Be³⁺ in an anisotropic trap, m = 2, odd in z: a two-sided bound from Temple's inequality, and the terms that raise the lower bound

An electron moves at distance r from a charge 4 fixed at the origin, and at distance ρ from the z axis. A harmonic trap centred on the origin has frequency 0.08 along z and 0.3 across. E is the lowest level with angular momentum 2 about the z axis that is odd in z. In atomic units
  H = −∇²/2 + V, with V = −4/r + 9ρ²/200 + 2z²/625.
The task is to bound E from both sides, without a basis set. Proved bounds are rounded outwards at each step, starting from unrounded values. The window and the final percentages come from the printed energies, and a number after “at most” is rounded up.

The configurations are 0 ≤ ρ ≤ r, and V = −4/r + 2r²/625 + 209ρ²/5000. The lowest state is unique and has no nodes beyond those that its symmetry forces, so it is χ times a function of r and ρ, where χ = (x + iy)²z. As ∇²χ = 0, ∇²(χf) = χΔf, where Δf = ∇²f + 2∇χ·∇f/χ. Then
  |∇r|² = 1, |∇ρ|² = 1, ∇r·∇ρ = ρ/r, Δr = 8/r, Δρ = 5/ρ.

Let E₁ be the next level among states of this form, or the start of their continuum if there is none. On these states (H − E)(H − E₁) ≥ 0, as no level lies between. For a trial state with mean ⟨H⟩ < E₁ and variance σ² = ⟨H²⟩ − ⟨H⟩², that gives
  ⟨H⟩ − σ²/(E₁ − ⟨H⟩) ≤ E ≤ ⟨H⟩ (Temple's inequality).
E₁ may be replaced by a proved lower bound that is still above ⟨H⟩, but not by a variational estimate, which is too high. So first bound E₁ from below.

Share the kinetic energy between K = −κ∇²/2 − 4/r and L = −η²∇²/2 + 9ρ²/200 + 2z²/625, with κ + η² = 1.
Take K first. This is hydrogen-like, with levels −8/(κn²), and among all states with this symmetry there is one with n = 4 below those with n = 5. So its two lowest levels are at least K₀ = −1/(2κ) and K₁ = −8/(25κ).
Now take L. This is an oscillator with frequencies 0.3η across the axis and 0.08η along it. So its two lowest levels are at least L₀ = 1.02η and L₁ = 1.18η.
By Weyl's inequality, E₁ is at least K₁ + L₀ and at least K₀ + L₁. Scan η from 0 to 0.95 in steps of 0.05. Some of the results, including the best, are:
  η | K₁ + L₀ | K₀ + L₁
  0 | −0.320 | −0.500
  0.3 | −0.046 | −0.196
  0.6 | 0.112 | −0.074
  0.9 | −0.767 | −1.570
The best is η = 0.6, which proves E₁ ≥ 0.112.

Another way is to use 1/r ≤ 1/|z|, and leave out the trap along z. The motions along and across the axis then separate. Along it, an odd state vanishes at z = 0, so it obeys the radial equation of a hydrogen-like s state, whose two lowest levels are −8 and −2. Across it, there is an oscillator of frequency 0.3, whose two lowest levels with this angular momentum are 0.9 and 1.5. Exciting one or the other gives at least −1.100 or −6.500, which proves E₁ ≥ −6.500.

The better of these is E₁ ≥ 0.112. Now take ψ = χP exp(−S). For any function g,
  H(χg exp(−S)) = χ(Wg + ∇S·∇g − Δg/2) exp(−S), with W = V + ΔS/2 − |∇S|²/2.
The variance is the mean square of Hψ/ψ − ⟨H⟩, the deviation of the local energy. Each round shows how much of it lies in a few regions, but chooses its term by scanning a fixed list of 15 terms for P and 3 for S, with S limited to three terms in all. A constant in a denominator is tried at two values, and the better is used. Terms are ranked by the lower bound that they give. The best term, one of the next four, the one with the lowest ⟨H⟩ and a few drawn at random are shortlisted and optimized more thoroughly, and the best of them is kept. A large variational calculation, which is no part of the proof, is done first to set the regions and the constants, to measure gains and to judge when to stop.
The tables below are only computed. Those of the shortlists use unrounded values, and leave out near-ties with the best. For each state that is kept, P is optimized again after S is rounded, and ⟨H⟩ and σ² are enclosed by quadrature with rigorous error bounds.

Start with S = 1.43r and P = 1. The local energy is
  W = 1.72/r − 1.02245 + 0.0032r² + 0.0418ρ²,
so its mean and variance follow from those of its terms, which are shown rounded:
  term | mean | covariances with the terms so far
  1/r | 0.3575 | 0.018258
  r² | 11.003 | −0.7867, 56.497
  ρ² | 7.335 | −0.52448, 37.665, 32.284
Then ⟨H⟩ ≈ −0.0657 and σ² ≤ 0.0371. Temple's correction is at most 0.0371/0.177 ≤ 0.210, which proves −0.276 ≤ E ≤ −0.065.

Round 1. Of four regions, which may overlap, those with the most variance are:
  region | probability | share of σ² | mean deviation there
  r > 5 | 5% | 35% | 0.35
  ρ < 1.5 | 13% | 31% | 0.11
  ρ > 4 | 8% | 41% | 0.38
With S = αr, some shortlisted terms for P have these values of ∇S·∇g − Δg/2:
  g = r²: 2αr − 9
  g = ρ²/(5 + r): −6/(5 + r) + 2αρ²/(r(5 + r)) + 6ρ²/(r(5 + r)²) − αρ²/(5 + r)² − ρ²/(5 + r)³
  g = r²ρ²: −6r² − 13ρ² + 4αrρ²
With all the parameters optimized again for each shortlisted term:
  term | its coefficient | ⟨H⟩ | σ² | lower bound
  r² in P | 0.92 | −0.08127 | 0.0114 | −0.1401
  r² in S | 0.092 | −0.08203 | 0.00943 | −0.1306
  ρ² in S | 0.072 | −0.09142 | 0.00398 | −0.1110
  ρ²/(5 + r) in P | −0.26 | −0.08848 | 0.0120 | −0.1483
  r²ρ² in P | −0.00034 | −0.07708 | 0.0241 | −0.204
Keep ρ² in S. Rounded, S = 1.08r + 0.073ρ² and P = 1.
Then ⟨H⟩ ≈ −0.09126 and σ² ≤ 0.00401. Temple's correction is at most 0.00401/0.203 ≤ 0.0198, which proves −0.1111 ≤ E ≤ −0.0912.

Round 2. Of four regions, which may overlap, those with the most variance are:
  region | probability | share of σ² | mean deviation there
  r > 5 | 6% | 41% | 0.15
  ρ < 1.5 | 12% | 14% | 0.056
  ρ > 4 | 4% | 25% | 0.11
With S = αr + βρ², some shortlisted terms for P have these values of ∇S·∇g − Δg/2:
  g = ρ⁶/r⁴: −30ρ⁴/r⁴ + 30ρ⁶/r⁶ + 2αρ⁶/r⁵ + 12βρ⁶/r⁴ − 8βρ⁸/r⁶
  g = ρ²/(20 + r²): −6/(20 + r²) + 2αρ²/(r(20 + r²)) + 4βρ²/(20 + r²) + 13ρ²/(20 + r²)² − 2αrρ²/(20 + r²)² − 4βρ⁴/(20 + r²)² − 4r²ρ²/(20 + r²)³
With all the parameters optimized again for each shortlisted term:
  term | its coefficient | ⟨H⟩ | σ² | lower bound
  ρ⁶/r⁴ in P | 0.011 | −0.092253 | 0.00356 | −0.1097
  ρ²/(20 + r²) in P | 1.5 | −0.095588 | 8.35×10⁻⁴ | −0.09961
  r² − ρ² in S | 0.044 | −0.096461 | 3.49×10⁻⁴ | −0.09813
Keep r² − ρ² in S. Rounded, S = 0.92r + 0.098ρ² + 0.045(r² − ρ²) and P = 1.
Then ⟨H⟩ ≈ −0.096436 and σ² ≤ 3.56×10⁻⁴. Temple's correction is at most 3.56×10⁻⁴/0.208 ≤ 0.00172, which proves −0.09816 ≤ E ≤ −0.09643.

Round 3. Of four regions, which may overlap, those with the most variance are:
  region | probability | share of σ² | mean deviation there
  r > 5 | 3% | 31% | −0.003
  ρ < 1.5 | 12% | 32% | 0.017
  ρ > 4 | 3% | 20% | 0.035
With S = αr + βρ² + γ(r² − ρ²), some shortlisted terms for P have these values of ∇S·∇g − Δg/2:
  g = rρ²: −6r − 6ρ²/r + 3αρ² + 4βrρ² + 2βρ⁴/r + 2γrρ² − 2γρ⁴/r
  g = r³: −15r + 3αr² + 6βrρ² + 6γr³ − 6γrρ²
  g = r²: −9 + 2αr + 4βρ² + 4γr² − 4γρ²
  g = ρ⁶/r⁵: −30ρ⁴/r⁵ + 35ρ⁶/r⁷ + αρ⁶/r⁶ + 12βρ⁶/r⁵ − 10βρ⁸/r⁷ − 10γρ⁶/r⁵ + 10γρ⁸/r⁷
With all the parameters optimized again for each shortlisted term:
  term | its coefficient | ⟨H⟩ | σ² | lower bound
  rρ² in P | −0.0022 | −0.0966645 | 9.54×10⁻⁵ | −0.097122
  r³ in P | −0.0012 | −0.0964416 | 3.05×10⁻⁴ | −0.09790
  r² in P | 0.033 | −0.0964448 | 2.93×10⁻⁴ | −0.09785
  ρ²/(20 + r²) in P | 0.76 | −0.0967105 | 3.21×10⁻⁵ | −0.096864
  ρ⁶/r⁵ in P | 0.010 | −0.0965378 | 2.85×10⁻⁴ | −0.09791
Keep ρ²/(20 + r²) in P. Rounded, S = 0.99r + 0.102ρ² + 0.029(r² − ρ²) and P = 1 + 0.73ρ²/(20 + r²).
Then ⟨H⟩ ≈ −0.0967084 and σ² ≤ 3.30×10⁻⁵. Temple's correction is at most 3.30×10⁻⁵/0.208 ≤ 1.59×10⁻⁴, which proves −0.096868 ≤ E ≤ −0.096708.

Round 4. Of four regions, which may overlap, those with the most variance are:
  region | probability | share of σ² | mean deviation there
  r > 5 | 3% | 41% | 0.006
  ρ < 1.5 | 12% | 13% | −0.0016
  ρ > 4 | 3% | 32% | 0.006
With S = αr + βρ² + γ(r² − ρ²), some shortlisted terms for P have these values of ∇S·∇g − Δg/2:
  g = ρ²: −6 + 2αρ²/r + 4βρ²
With all the parameters optimized again for each shortlisted term:
  term | its coefficient | ⟨H⟩ | σ² | lower bound
  r³ in P | 0.0062 | −0.09671855 | 2.21×10⁻⁵ | −0.0968245
  ρ² in P | −0.021 | −0.09672933 | 5.26×10⁻⁶ | −0.0967545
  ρ²/(5 + r) in P | −0.35 | −0.09672668 | 1.30×10⁻⁵ | −0.0967892
Keep ρ² in P. Rounded, S = r + 0.085ρ² + 0.026(r² − ρ²) and P = 1 + 0.86ρ²/(20 + r²) − 0.0208ρ².
Then ⟨H⟩ ≈ −0.09672933 and σ² ≤ 5.29×10⁻⁶. Temple's correction is at most 5.29×10⁻⁶/0.208 ≤ 2.55×10⁻⁵, which proves −0.0967549 ≤ E ≤ −0.0967293.

Round 5. Of four regions, which may overlap, those with the most variance are:
  region | probability | share of σ² | mean deviation there
  r > 5 | 3% | 36% | 0.0024
  ρ < 1.5 | 12% | 18% | −0.0011
  ρ > 4 | 3% | 28% | within ±0.00005
With S = αr + βρ² + γ(r² − ρ²), some shortlisted terms for P have these values of ∇S·∇g − Δg/2:
  g = ρ⁴: −16ρ² + 4αρ⁴/r + 8βρ⁴
  g = r²ρ²: −6r² − 13ρ² + 4αrρ² + 4βr²ρ² + 4βρ⁴ + 4γr²ρ² − 4γρ⁴
With all the parameters optimized again for each shortlisted term:
  term | its coefficient | ⟨H⟩ | σ² | lower bound
  ρ⁶/r⁵ in P | 0.0020 | −0.09673052 | 3.46×10⁻⁶ | −0.0967471
  ρ⁴ in P | 0.00011 | −0.09673191 | 1.67×10⁻⁶ | −0.0967399
  r²ρ² in P | −0.000032 | −0.09672958 | 5.06×10⁻⁶ | −0.0967538
  ρ²/(5 + r²) in P | no gain (meaning under about 1% of what is left to gain)
Keep ρ⁴ in P. Rounded, S = 1.005r + 0.08ρ² + 0.0245(r² − ρ²) and P = 1 + 0.966ρ²/(20 + r²) − 0.0293ρ² + 0.00011ρ⁴.
Then ⟨H⟩ ≈ −0.096731837 and σ² ≤ 1.72×10⁻⁶. Temple's correction is at most 1.72×10⁻⁶/0.208 ≤ 8.27×10⁻⁶, which proves −0.09674011 ≤ E ≤ −0.09673183.
Only five rounds were planned, so stop here.

The window is 8.3×10⁻⁶ wide. The large variational calculation gives E ≈ −0.09673256 and E₁ ≤ 0.38 (computed). So 91% of the window lies below E, and a better bound on E₁ could cut Temple's correction by at most 57%.